Lower bounds from spin-reflection positivity for an acyclic C₁₂H₁₄ hydrocarbon in the Hubbard model

The molecule is C₁₂H₁₄, with the SMILES C=CC(=C)C=CC(=C)C(=C)C=C. Its 12 carbons, numbered in that order, have one π orbital each, and the 11 bonds are 1–2–3–4, 5–6–7–8, 9–10, 11–12, 3–5, 7–9 and 9–11. The Hamiltonian is H = −t Σ hᵢⱼ + U Σ nᵢ↑nᵢ↓, where hᵢⱼ = Σσ (c†ᵢσ cⱼσ + h.c.) hops along a bond. Here t = 1 and U = 1.5, so energies are in units of t.

E(M) is the lowest energy of this finite lattice model with 12 π electrons and Sᶻ = M, that is, with total spin at least M. We certify these energies and the spin gap.

Bounds are rounded outwards (lower ones down, upper ones up), unless marked ≈. Differences and percentages come from the printed numbers, and errors marked < are rounded up.

Atoms 1, 3, 6, 8, 9 and 12 form one sublattice, against six in the other, and we start from half the difference, M = 0. Exchange particles and holes for the down spins, with a sign on one sublattice. A state becomes a 924×924 matrix W, indexed by the occupations a of six up electrons and b of six down holes. H acts as L(W) = TW + WT + D∘W, where T is the spinless hopping, ∘ multiplies entries, and D(a, b) = 9 − 1.5a·b. The cross term is minus a Gram matrix.

Replacing a Hermitian W by |W| can't raise that term and changes no other, so some lowest state has W₀ ⪰ 0 (Lieb). If W ≻ 0 and L(W) ⪰ eW, then E(0) tr(W₀W) = tr(W₀L(W)) ≥ e tr(W₀W). This matrix form of Barta's bound needs only 924×924 factorizations for 853,776 amplitudes. The Hückel levels are ±2.145, ±1.876, ±1.296, ±0.843, ±0.582 and ±0.391. W = 1 has L(W) = 2T, so the lowest six give e ≈ 2×(−7.133) = −14.266. The best determinant found gives −9.76551 and a converged Lanczos vector −10.40409. Errors below are measured from the latter, as shares of the correlation energy between the two, 0.63858.

The matrix exp(−βT) is a projected spin-density-wave state, and multiplying its entries by exp(−gD), a Gutzwiller factor, keeps it positive. With tr W² = 1 and δ = 10⁻⁷ added to the diagonal, the largest e and the Rayleigh quotient bracket E(0) (a dash is below −100):

β | g = 0 | g = 0.05 | g = 0.1 | g = 0.2 | g = 0.3
0.3 | [−12.1, −5.8] | [−12.2, −5.5] | [−12.3, −5.2] | [−12.5, −4.6] | [−12.7, −4.1]
0.5 | [−11.33, −7.8] | [−11.5, −7.6] | [−11.6, −7.3] | [−11.9, −6.7] | [−12.1, −6.1]
0.7 | [−12.9, −8.9] | [−11.00, −8.7] | [−11.11, −8.5] | [−11.36, −8.1] | [−11.7, −7.5]
1.5 | [–, −9.90] | [−39, −10.03] | [−18.0, −10.09] | [−10.64, −10.04] | [−10.89, −9.77]
3 | [–, −9.85] | [−58, −10.07] | [−31, −10.22] | [−18.9, −10.349] | [−16.6, −10.23]
10 | [–, −9.76] | [–, −9.99] | [–, −10.16] | [−71, −10.313] | [−55, −10.22]

The best lower bound here, at β = 1.5 and g = 0.2, errs by 37%, and the best upper bound, at β = 3 and g = 0.2, by 8.6%. The latter state's own lower bound is worse than that of W = 1. Lanczos vectors grown from W = 1 needn't be positive, so δ is tuned for their lower bounds.

steps | least eigenvalue of W | δ | E(0) ≥ | error | E(0) ≤ | error
4 | −0.04 | 0.1 | −12.25 | 289% | −7.952 | 384%
8 | −0.01 | 0.1 | −10.91 | 79% | −10.034 | 58%
12 | −0.01 | 0.1 | −11.83 | 223% | −10.387 | 2.7%
16 | −0.001 | 0.03 | −11.81 | 220% | −10.40356 | 0.083%
24 | −2×10⁻⁵ | 10⁻⁴ | −10.77 | 57% | −10.40409 | <0.002%

After 75 Lanczos steps, W's eigenvalues begin 0.913, 0.218, 0.188, 0.158 and 0.130, and 80 of the 924 are below 10⁻⁷. With δ = 10⁻⁹ it proves −10.40410 ≤ E(0) ≤ −10.40409, in 10 s. Other sectors go the same way.

M | size of W | free electrons | E(M) ≥ | E(M) ≤ | E(M) − E(M − 1)
0 | 924 | −14.266 | −10.4041 | −10.4040 | –
1 | 792 | −13.484 | −9.8324 | −9.8323 | [0.5716, 0.5718]
2 | 495 | −12.320 | −9.0217 | −9.0216 | [0.8106, 0.8108]
3 | 220 | −10.634 | −7.8482 | −7.8481 | [1.1734, 1.1736]
4 | 66 | −8.042 | −5.9778 | −5.9777 | [1.8703, 1.8705]
5 | 12 | −4.290 | −3.1537 | −3.1536 | [2.8240, 2.8242]
6 | 1 | 0.000 | 0.0000 | 0.0000 | [3.1536, 3.1537]

So the ground state is a singlet, and the lowest state of higher spin is 0.5716 to 0.5718 above it, against 0.782 for free electrons.